Weighted clusters for the transverse-field Ising antiferromagnet on a four-coordinated hexagonal net, J = (1, 0.5), h = 0.6

Spins 1/2 with Pauli matrices X, Y, Z sit on an infinite four-coordinated hexagonal net. Its 3D cell has six sites (A1 to A6), and A3(−1,0,−1) is A3 shifted by (−1,0,−1) cells. Each cell's twelve bonds form two symmetry classes:
class 1, J₁ = 1: A1–A2, A1–A5, A2–A3(−1,0,−1), A3–A4, A4–A6, A5–A6(−1,0,0) (making chains)
class 2, J₂ = 0.5: A1–A3, A1–A6(0,1,−1), A2–A4(0,1,0), A2–A5(0,1,−1), A3–A6(0,1,1), A4–A5(0,0,1) (making chains)
H = Σ J ZᵢZⱼ − h Σ Xᵢ counts each bond once, with h = 0.6. Bound the ground-state energy per site, e.

Bounds are rounded outwards (lower ones down, upper ones up). Unless stated otherwise, gaps and percentages come from the printed numbers.

Let z₁, z₂ be the means of ⟨ZZ⟩ over each class and x that of ⟨X⟩ over the sites. Then e = z₁ + 0.5 z₂ − 0.6 x. A site's X term anticommutes with its half of its bonds, of norm 1.5. Their squares add, so e ≥ −√(0.6² + 1.5²) ≥ −1.6156.

Any state bounds e from above. These repeat a unit along the given cell vectors, perhaps with commuting or disjoint gates on top, so that interval arithmetic can evaluate them on the infinite lattice.
optimized unit | repeated by | e ≤
18 unentangled spins | (2,1,0) (1,2,0) (0,0,1) | −1.2465
twelve spins with 24 commuting gates exp(−iθSᶻSᶻ), one a bond, in local axes | (1,2,0) (1,0,0) (0,0,1) | −1.2475
two 12-site clusters | (1,2,−1) (1,0,1) (0,0,2) | −1.2473
two 12-site clusters joined by two 4-site and one 3-site gate | (1,2,−1) (1,0,0) (0,0,2) | −1.2474

For Anderson's cluster bound, spread one cell's total couplings, 6 for z₁, 3 for z₂ and −3.6 for x, over the matching terms in a cluster, to make an operator W. Averaged over its symmetry copies, ⟨W⟩ = 6e in the ground state, so e ≥ λ/6 for its lowest eigenvalue λ. The weights can be tuned, and other terms added with weights that cancel over equivalent places, since neither changes that average. These are five of 38 clusters tried with tuned weights, each the best trade-off of bound and simplicity in its size range, except IV, picked as a weaker contrast:
I, A1 with its four neighbours: A1, A3, A6(0,1,−1), A2, A5
II, a 7-site ring: A1, A2, A4(0,1,0), A6(0,1,0), A3(0,0,−1), A4(0,0,−1), A5
III, a 7-site ring with four of its 14 neighbours: A1, A2, A4(0,1,0), A6(0,1,0), A3(0,0,−1), A4(0,0,−1), A5, A3, A6(0,1,−1), A2(1,0,0), A5(1,1,0)
IV, A1 with its four neighbours and six further sites: A1, A3, A6(0,1,−1), A2, A5, A4, A4(0,1,−1), A4(0,1,0), A4(0,0,−1), A3(0,0,−2), A6(0,1,1)
V, a 7-site ring with six of its 14 neighbours: A1, A2, A4(0,1,0), A6(0,1,0), A3(0,0,−1), A4(0,0,−1), A5, A3, A6(0,1,−1), A2(1,0,0), A5(1,1,0), A6(−1,0,0), A3(−1,0,−1)

The table has certified lower bounds on e, with the number of free weights in brackets. The gap is from a row's best bound to the best trial state's energy, relative to that energy's magnitude, 1.2475.
cluster | sites | bonds by class | equal weights | tuned weights | added pair terms | added three-site terms | gap | seconds
I | 5 | 2+2 | −1.5895 | −1.5610 (2) | none free | none free | 25% | <0.1
II | 7 | 4+3 | −1.3269 | −1.3209 (5) | −1.3123 (12) | −1.3113 (26) | 5.1% | 0.4
III | 11 | 6+5 | −1.4101 | −1.3076 (9) | −1.2698 (50) | not run | 1.8% | 9
IV | 11 | 4+6 | −1.5966 | −1.5605 (8) | −1.5603 (29) | not run | 25% | 4
V | 13 | 8+5 | −1.4131 | −1.3013 (11) | −1.2657 (66) | not run | 1.5% | 43
On V, tuned weights close 68% of the gap from −1.4131 and added pair terms 21%. The 7 sites of II beat the 11 of IV by 0.249.

Number the sites of III from 1 to 11. Each row's terms share its weight evenly.
for | terms | equal weight | mean in a ground state of that W | tuned weight
z₁ | 1–2, 1–7 | 2 | −0.885 | 2.87
z₁ | 3–4, 5–6 | 2 | −0.868 | 2.69
z₁ | 4–11, 5–10 | 2 | −0.921 | 0.44
z₂ | 1–8, 1–9 | 1.2 | −0.855 | 0.05
z₂ | 2–3, 6–7 | 1.2 | −0.293 | 1.97
z₂ | 4–5 | 0.6 | −0.745 | 0.98
x | 1 | −18/55 | 0.159 | −0.84
x | 2, 7 | −36/55 | 0.391 | −0.76
x | 3, 6 | −36/55 | 0.413 | −0.82
x | 4, 5 | −36/55 | 0.212 | −1.14
x | 8, 9 | −36/55 | 0.508 | 0
x | 10, 11 | −36/55 | 0.367 | −0.04
Equal weights let z₂ be −0.855 on 1–8 but −0.293 on the equivalent 2–3. Tuning gives these two terms the weights 0.025 and 0.99, and both means become −0.535 in a mixture of the tuned W's lowest states. With these rounded weights, interval Cholesky factorization proves W ≥ −7.8465, so e ≥ −1.3078. The table's −1.3076 comes from a separate certificate, with the weights tuned to seven decimals.

That optimum still tells apart operators that the lattice makes equivalent. Added terms equalize the sets (a) and (b) in turn, each the best of up to four tried, using eight of the 41 further free weights.
set | added terms | mean just before its turn | weight
(a) | Z₁Z₃, Z₁Z₆ | 0.367 | −0.416
(a) | Z₂Z₄, Z₅Z₇ | 0.363 | −0.968
(a) | Z₂Z₉, Z₇Z₈ | 0.523 | 1.318
(a) | Z₅Z₁₁, Z₄Z₁₀ | 0.543 | 0.53
(a) | Z₈Z₁₁, Z₉Z₁₀ | −0.184 | −0.464
(b) | Y₁Y₃, Y₁Y₆ | −0.013 | −0.014
(b) | Y₂Y₄, Y₅Y₇ | −0.031 | −0.096
(b) | Y₂Y₉, Y₇Y₈ | 0.033 | 0.126
(b) | Y₅Y₁₁, Y₄Y₁₀ | 0.007 | 0.072
(b) | Y₈Y₁₁, Y₉Y₁₀ | −0.117 | −0.088
The twelve earlier weights are now 3.656, 0.971, 1.373, 1.802, 0.1, 1.098, −1.33, −0.776, −0.244, −0.955, −0.05, −0.245. With this rounding, W ≥ −7.6321, so e ≥ −1.2721, a gain of 0.0357. With unrounded weights, the two steps bring 95% and 5% of the gain. The table's −1.2698 comes from a separate certificate, with all 50 free weights tuned to seven decimals.

The best lower bound is the table's entry for V with added pair terms, whose certificate isn't printed. So −1.2657 ≤ e ≤ −1.2475. Diagonalizing 12 sites with periods (1,2,0) (1,0,0) (0,0,1) gives an uncertified −1.2476.
uncertified mean | optimum of cluster V | best trial state | difference × coefficient in e
z₁ | −0.8716 | −0.9249 | −0.0533
z₂ | −0.3942 | −0.3187 | 0.0378
x | 0.3283 | 0.2722 | 0.0337
The last column adds up to 0.0182, which is cluster V's gap.

Retuning cluster III, without added terms, at other values of h gives these bounds, beside its uncertified means:
h | e ≥ | z₁ | z₂ | x
0 | −1.1667 | −1.00 | −0.33 | 0.00
0.2 | −1.1815 | −0.97 | −0.37 | 0.16
0.4 | −1.2310 | −0.86 | −0.48 | 0.33
0.8 | −1.4019 | −0.72 | −0.54 | 0.51
1 | −1.5110 | −0.67 | −0.53 | 0.58
1.4 | −1.7697 | −0.55 | −0.45 | 0.71
Used as a trial state at another h, the original ground state has energy e + (−x)(h − 0.6), which can't be below that row's bound. Since e ≤ −1.2475, h = 1.4 gives x ≤ (−1.7697 + 1.2475)/(−0.8) ≤ 0.653 and h = 0.2 gives x ≥ (−1.1815 + 1.2475)/0.4 ≥ 0.165.